The order of levels in a sextic potential in three dimensions

A particle in three dimensions has H = −∇² + V with V = 2r⁶ + 2r⁴ + 2r² (ħ²/2m = 1). Let E(n, ℓ) be the level with n radial nodes and angular momentum ℓ ≥ 0. Place E(1, 1) among the nodeless levels E(0, ℓ).

Bounds are rounded outwards (lower ones down, upper ones up). Percentages come from the rounded numbers as printed.

Sector ℓ = 1. Writing ψ = rYf(r), with Y a spherical harmonic, makes f a radial function in 5 dimensions, with ∇²f = f″ + 4f′/r and weight r⁴. Let ξ = P exp(−∫W dr) have one node. States that vanish at ξ's node form a subspace of codimension one, on which Barta's argument works on each side, so E(1, 1) ≥ inf U with U = Hξ/ξ = V + div W − W² + (2WP′ − ∇²P)/P and div W = W′ + 4W/r. W is chosen to cancel the pole, and primes mean d/dr. Take P = r² − 2/3 and W = 15r/4. Then
  2WP′ − ∇²P = 15r² − 10 = 15(r² − 2/3)
  V + div W − W² = 2r⁶ + 2r⁴ − 193r²/16 + 75/4
  U = 2r⁶ + 2r⁴ − 193r²/16 + 135/4
  U − 51/2 = 2r⁶ + 2r⁴ − 193r²/16 + 33/4 = 2r²(r² − 1)² + 6(r² − 75/64)² + 21/2048 ≥ 0
so E(1, 1) ≥ 51/2 = 25.5.

Take φ = √r·e^(−5r²/2) and the orthogonal χ = (r² − 3/5)φ. Matrix elements are taken as (g, Hh) = ∫(g′h′ + Vgh). Averaging over the normalized φ², ⟨rⁿ⁺²⟩/⟨rⁿ⟩ = (n + 6)/10, so ⟨1/r²⟩ = 5/2, ⟨r²⟩ = 3/5, ⟨r⁴⟩ = 12/25, ⟨r⁶⟩ = 12/25, ⟨r⁸⟩ = 72/125 and ⟨r¹⁰⟩ = 504/625. Then
  (φ, Hφ) = ⟨2r⁶ + 2r⁴ + 27r² − 5 + 1/(4r²)⟩ = 24/25 + 24/25 + 81/5 − 5 + 5/8 = 2749/200
  (φ, Hχ) = ⟨2r⁸ + 4r⁶/5 + 129r⁴/5 − 156r²/5 + 17/4 − 3/(20r²)⟩ = 144/125 + 48/125 + 1548/125 − 468/25 + 17/4 − 3/8 = −37/40
  (χ, Hχ) = ⟨2r¹⁰ − 2r⁸/5 + 633r⁶/25 − 1417r⁴/25 + 3397r²/100 − 33/10 + 9/(100r²)⟩ = 1008/625 − 144/625 + 7596/625 − 17004/625 + 10191/500 − 33/10 + 9/40 = 18183/5000
  ‖χ‖² = ⟨r⁴ − 6r²/5 + 9/25⟩ = 12/25 − 18/25 + 9/25 = 3/25
The Ritz values solve (E − 2749/200)(E − 6061/200) = 1369/192, so E(0, 1) ≤ 881/40 − √((207/25)² + 1369/192) < 13.33 and E(1, 1) ≤ 881/40 + √((207/25)² + 1369/192) < 30.73.

Sector ℓ = 2, where ψ = r²f(r) times a harmonic and the weight is r⁶. The state f = e^(−ar²/2) has ⟨rⁿ⁺²⟩/⟨rⁿ⟩ = (n + 7)/(2a), and kinetic energy 7a/2. So ⟨H⟩ = 7a/2 + 693/(4a³) + 63/(2a²) + 7/a, which has a minimum near a = 3.98, and a = 4 gives E(0, 2) ≤ 14 + 693/256 + 63/32 + 7/4 = 5229/256 < 20.43.

Sector ℓ = 4, where ψ = r⁴f(r) times a harmonic and the weight is r¹⁰. Here H ≥ inf U with U = V + div W − W² and div W = W′ + 10W/r. For W = 4r,
  div W = 44 and W² = 16r²
  U = 2r⁶ + 2r⁴ − 14r² + 44
  U − 100/3 = 2r⁶ + 2r⁴ − 14r² + 32/3 = 2r²(r² − 1)² + 6(r² − 4/3)² ≥ 0
so E(0, 4) ≥ 100/3 > 33.33.

So E(0, 2) < E(1, 1) < E(0, 4), with 25.50 ≤ E(1, 1) ≤ 30.73, a width of 31% of its numerical height above E(0, 1). These bounds don't place E(0, 3). Numerically (uncertified), E(1, 1) ≈ 30.322, E(0, 1) ≈ 13.221, E(0, 2) ≈ 20.151, E(0, 3) ≈ 27.829 and E(0, 4) ≈ 36.183.